Rydberg blockade on an octahedron with a site inserted in each edge, at detuning Δ = 0

Among 18 atoms, the blockaded pairs are 1–7, 1–8, 1–9, 1–10, 2–7, 2–11, 2–12, 2–13, 3–8, 3–11, 3–14, 3–15, 4–9, 4–14, 4–16, 4–17, 5–10, 5–12, 5–16, 5–18, 6–13, 6–15, 6–17, 6–18. No such pair may be doubly excited. In units of half the Rabi frequency, H = −Σ σˣᵢ − Δk on the allowed configurations, where k counts excited atoms and Δ = 0. Bound the lowest energy E₀.

Bounds, including those on Hψ/ψ, ⟨k⟩ and the cliques' levels, are rounded outwards (lower ones down, upper ones up). Widths come from the printed bounds.

Keeping the blockade only inside the cliques {1,7}, {2,13}, {3,8}, {4,9}, {5,18}, {6,15}, {10}, {11}, {12}, {14}, {16}, {17} enlarges the space, which can only lower the energy. Each clique is then a superatom whose drive grows as √size, with lowest level −√2 > −1.415 and −√1 = −1, so E₀ ≥ −6×1.415 − 6×1 = −14.49.

Off-diagonal elements are ≤ 0, so E₀ ≥ min Hψ/ψ for any ψ > 0 (Barta). The N(k) configurations with k excitations leave at most F(k) atoms free to be excited. Take ψ = 0.82ᵏ. Then Hψ/ψ (last column) is lowest for an excited set that leaves the most free:
k | N | such a set | its free atoms | F | −k/0.82 − 0.82F ≥
0 | 1 | {} | {1…18} | 18 | −14.76
1 | 18 | {7} | {3,4,5,6,8…18} | 15 | −13.52
2 | 129 | {7,8} | {4,5,6,9…18} | 13 | −13.1
3 | 480 | {7,8,11} | {4,5,6,9,10,12…18} | 12 | −13.5
4 | 1032 | {7,8,9,11} | {5,6,10,12…18} | 10 | −13.08
5 | 1398 | {7,8,9,11,14} | {5,6,10,12,13,15,16,17,18} | 9 | −13.48
6 | 1332 | {7…12} | {6,13…18} | 7 | −13.06
7 | 972 | {7…12,14} | {6,13,15,16,17,18} | 6 | −13.46
8 | 543 | {7…12,14,16} | {6,13,15,17,18} | 5 | −13.86
9 | 226 | {7…15} | {16,17,18} | 3 | −13.44
10 | 66 | {7…16} | {17,18} | 2 | −13.84
11 | 12 | {7…17} | {18} | 1 | −14.24
12 | 1 | {7…18} | {} | 0 | −14.64
So this ψ gives E₀ ≥ −14.76. From above, ψ = 1.1ᵏ weights the rows by N×1.21ᵏ ≈ 1, 21.8, 189, 850, 2212, 3626, 4180, 3691, 2495, 1257, 444, 97.7, 9.85. The unrounded weights give ⟨k⟩ ≥ 6.173, so E₀ ≤ −(2/1.1)⟨k⟩ ≤ −11.22.

Now let ψ be any function of k. Barta gives E₀ ≥ −13.35 if every ratio r(k) = ψ(k+1)/ψ(k) has F(k)r(k) ≤ 13.35 − k/r(k−1). Rounding each down:
  r(0) = 13.35/18 → 0.741
  r(1) = (13.35 − 1/0.741)/15 → 0.8
  r(2) = (13.35 − 2/0.8)/13 → 0.834
  r(3) = (13.35 − 3/0.834)/12 → 0.812
  r(4) = (13.35 − 4/0.812)/10 → 0.842
  r(5) = (13.35 − 5/0.842)/9 → 0.823
  r(6) = (13.35 − 6/0.823)/7 → 0.865
  r(7) = (13.35 − 7/0.865)/6 → 0.876
  r(8) = (13.35 − 8/0.876)/5 → 0.843
  r(9) = (13.35 − 9/0.843)/3 → 0.891
  r(10) = (13.35 − 10/0.891)/2 → 1.063
  r(11) = (13.35 − 11/1.063)/1 → 3.001
and finally 13.35 − 12/3.001 ≈ 9.4 ≥ 0. This is a tridiagonal eigenproblem with squared off-diagonals (k+1)F(k) = 18, 30, 39, 48, 50, 54, 49, 48, 45, 30, 22, 12. Rayleigh's upper bound replaces F(k) by its mean (k+1)N(k+1)/N(k), giving 18, 2²×129/18 ≈ 28.7, 3²×480/129 ≈ 33.5, 4²×1032/480 ≈ 34.4, 5²×1398/1032 ≈ 33.9, 6²×1332/1398 ≈ 34.3, 7²×972/1332 ≈ 35.8, 8²×543/972 ≈ 35.8, 9²×226/543 ≈ 33.7, 10²×66/226 ≈ 29.2, 11²×12/66 ≈ 22.0, 12²×1/12 ≈ 12.0.

Or each excited atom brings its own factor:
atoms | neighbours | factor | true occupation ≈
7…18 | 7: {1,2} | 0.89 | 0.48
1…6 | 1: {7,8,9,10} | 0.45 | 0.01
Of the 6210 configurations, none is worse than the first of these three:
  {7…18} excited, none free: −12/0.89 ≥ −13.484
  none excited, all free: −6×0.45 − 12×0.89 ≥ −13.380
  {1…6} excited, none free: −6/0.45 ≥ −13.334
So E₀ ≥ −13.484, against −14.76 with one factor.

Barta's and Rayleigh's bounds, each optimized separately, with parameters counted after symmetry and widths relative to the 12.1064 that driving provably gains:
  ψ(k), from the two tridiagonal eigenvalues (12 parameters): [−13.3429, −11.2917], 17%
  a factor per excited atom (2 parameters): [−13.4165, −12.1021], 11%
  × a function of k (13 parameters): [−12.7199, −12.1038], 5.1%
  × a factor per free atom (15 parameters, 0.1 s): [−12.1750, −12.1062], 0.57%
  × second-neighbour pair factors (17 parameters, 0.1 s): [−12.1326, −12.1063], 0.22%
  eigenvector (all 6210 configurations): [−12.1065, −12.1064]

Eigenvectors also give E₀ ≥ −10.7781 at Δ = −0.25 and −13.6503 at 0.25. By concavity in Δ, the ground state's ⟨k⟩ lies between 4(12.1064 − 10.7781) = 5.3132 and 4(13.6503 − 12.1064) = 6.1756.